Temple's bound for an excited level of LiH₃⁵⁺ as a fork

Nucleus 1 (charge 3) is at (0,0,0); nuclei 2,3 (charge 1) are at height z = 2.5, 1.25 from the z axis, at azimuths 0° and 180°; nucleus 4 (charge 1) is at (0,0,−2.5). They are held fixed. An electron in ℝ³, at distances r₁, …, r₄ from them, has H = −½Δ − 3/r₁ − 1/r₂ − 1/r₃ − 1/r₄ in atomic units. We enclose the lowest level E that transforms like x under C₂v, about the centroid, from a trial function's mean ⟨H⟩ and variance σ².

Bounds are rounded outwards (lower ones down, upper ones up), and gaps come from the printed numbers. Each basis's ⟨H⟩ and Eckart's numerator are rounded up, and ρ and Eckart's denominator down.

The point group C₂v makes the sites within {2,3} equivalent. The distances, which the sums use unrounded, are
site | to 1 | to 2 | to 3 | to 4 | others' charge/distance, summed
1 | 0 | 2.80 | 2.80 | 2.5 | 1.12
2 | 2.80 | 0 | 2.5 | 5.15 | 1.67
4 | 2.5 | 5.15 | 5.15 | 0 | 1.59

All trial functions below have E's symmetry. If ρ is at most the next level of that symmetry, then ⟨(H−E)(H−ρ)⟩ ≥ 0, so E ≥ ⟨H⟩ − σ²/(ρ − ⟨H⟩) once ⟨H⟩ < ρ. Birman–Schwinger with N Sturmian shells on each of the 4 sites and a bounded tail certifies these floors under the first three such levels:
N | lowest | second | third | time
2 | −3.55 | −3.13 | −2.35 | 20 ms
4 | −2.37 | −2.11 | −1.50 | 20 ms
6 | −2.26 | −1.90 | −1.36 | 30 ms
8 | −2.24 | −1.85 | −1.33 | 60 ms
12 | −2.23 | −1.84 | −1.32 | 0.5 s
15 | −2.223 | −1.828 | −1.315 | 2.2 s
So take ρ = −1.83.

As a first trial function u, add up
8e^(−0.25rᵢ²) + 10e^(−1.2rᵢ²) + 5e^(−8rᵢ²) for i = 2, and its negative for i = 3.
With T = −½Δ and V = T − H, normalized u has ⟨T⟩ = 0.8924, ⟨V⟩ = 2.7782, ‖Tu‖² = 2.049, 2⟨Tu,Vu⟩ = 7.441 and ⟨V²⟩ = 9.310. So ⟨H⟩ is in [−1.8858, −1.8857] and σ² = ‖Hu‖² − ⟨H⟩² ≈ 2.049 − 7.441 + 9.310 − 3.556, from unrounded integrals, is at most 0.362, which gives E ≥ −1.8858 − 0.362/0.0557 ≥ −8.39.

Now give each site Gaussians with exponents 0.025×2.5ʲ, j = 0–32 for s, 0–16 for p, 0–7 for d and 2–5 for f, and keep their combinations of that symmetry; the interval integrals take 4.2 s. Temple uses the Ritz vector, and Lehmann's bound is Temple's maximized over the basis, which grows in j or in angular momentum, whichever gives the smaller σ². The split is the percentage of σ² within 0.08 of a site, from 0.08 to 0.8, and beyond 0.8 (uncertified).
basis | size | ⟨H⟩ | σ² ≤ | split | Temple | Lehmann | its gap/(−E)
s, j≤4 | 5 | −1.866 | 0.548 | 36/45/19 | −17.09 | −16.43 | 656%
sp, j≤4 | 25 | −2.196 | 0.254 | 13/71/16 | −2.89 | −2.73 | 24%
sp, j≤7 | 40 | −2.2170 | 0.0495 | 63/19/18 | −2.345 | −2.264 | 2.1%
sp, j≤11 | 60 | −2.2172 | 0.0158 | 36/8/56 | −2.259 | −2.232 | 0.67%
spd, j≤11 | 100 | −2.22034 | 0.00871 | 68/6/26 | −2.2427 | −2.2265 | 0.28%
spd, j≤16 | 125 | −2.22034 | 0.00343 | 21/13/66 | −2.2292 | −2.2261 | 0.26%
spdf, j≤16 | 157 | −2.22077 | 0.000847 | 74/7/19 | −2.2230 | −2.2219 | 0.051%
spdf, j≤21 | 162 | −2.220772 | 0.000303 | 27/19/54 | −2.22155 | −2.22131 | 0.024%
spdf, j≤26 | 167 | −2.220772 | 0.000245 | 10/24/66 | −2.22140 | −2.22118 | 0.018%
spdf, j≤32 | 173 | −2.220772 | 0.000240 | 8/24/68 | −2.22139 | −2.22117 | 0.018%
In the last row Temple's bound is 0.000240/0.391 ≈ 0.00061 under ⟨H⟩, and beats the Sturmian floor −2.223.

Raising the top exponent from 15 to 596 divides σ² by 3.1 and lifts Temple's bound by 0.086, while the unrounded ⟨H⟩ moves by 0.0001. In the row spd, j≤11, Lehmann's vector cuts Temple's error, measured from −2.220772, 3.8-fold although only 86% of it is the wanted state; 14% is the last row's second Ritz state, at −1.82.

Leaving out some of the 173 functions moves the two unrounded bounds as follows:
left out | ⟨H⟩ rises by | Lehmann falls by
j>11 | 4.0×10⁻⁷ | 0.0013
exponents up to 0.0625 | 1.0×10⁻⁶ | 1.1×10⁻⁵
p | 0.12 | 0.11
d | 0.0020 | 0.0028
f | 0.00043 | 0.0045
those on {1} | 0.11 | 0.073
those on {2,3} | 0.016 | 0.0082
those on {4} | 8.2×10⁻⁵ | 0.00059

The second level's floor from N = 2, −3.13, is under E itself and can't serve as ρ. With ρ = −2.11 from N = 4, Temple's last gap would be 0.0022 in place of 0.00061. Lehmann's method with two levels under ρ = −1.32 gives E ≥ −2.22094. Its floor for the second level of this symmetry, with the second Ritz value, puts that level in [−1.82440, −1.82403], which is [0.39637, 0.39691] above E. By Eckart's inequality, at most (⟨H⟩ − E)/(ρ − E) ≤ 0.00017/0.390 ≤ 0.00044 of the last Ritz vector's squared norm lies outside the true state. Altogether −2.22094 ≤ E ≤ −2.220772.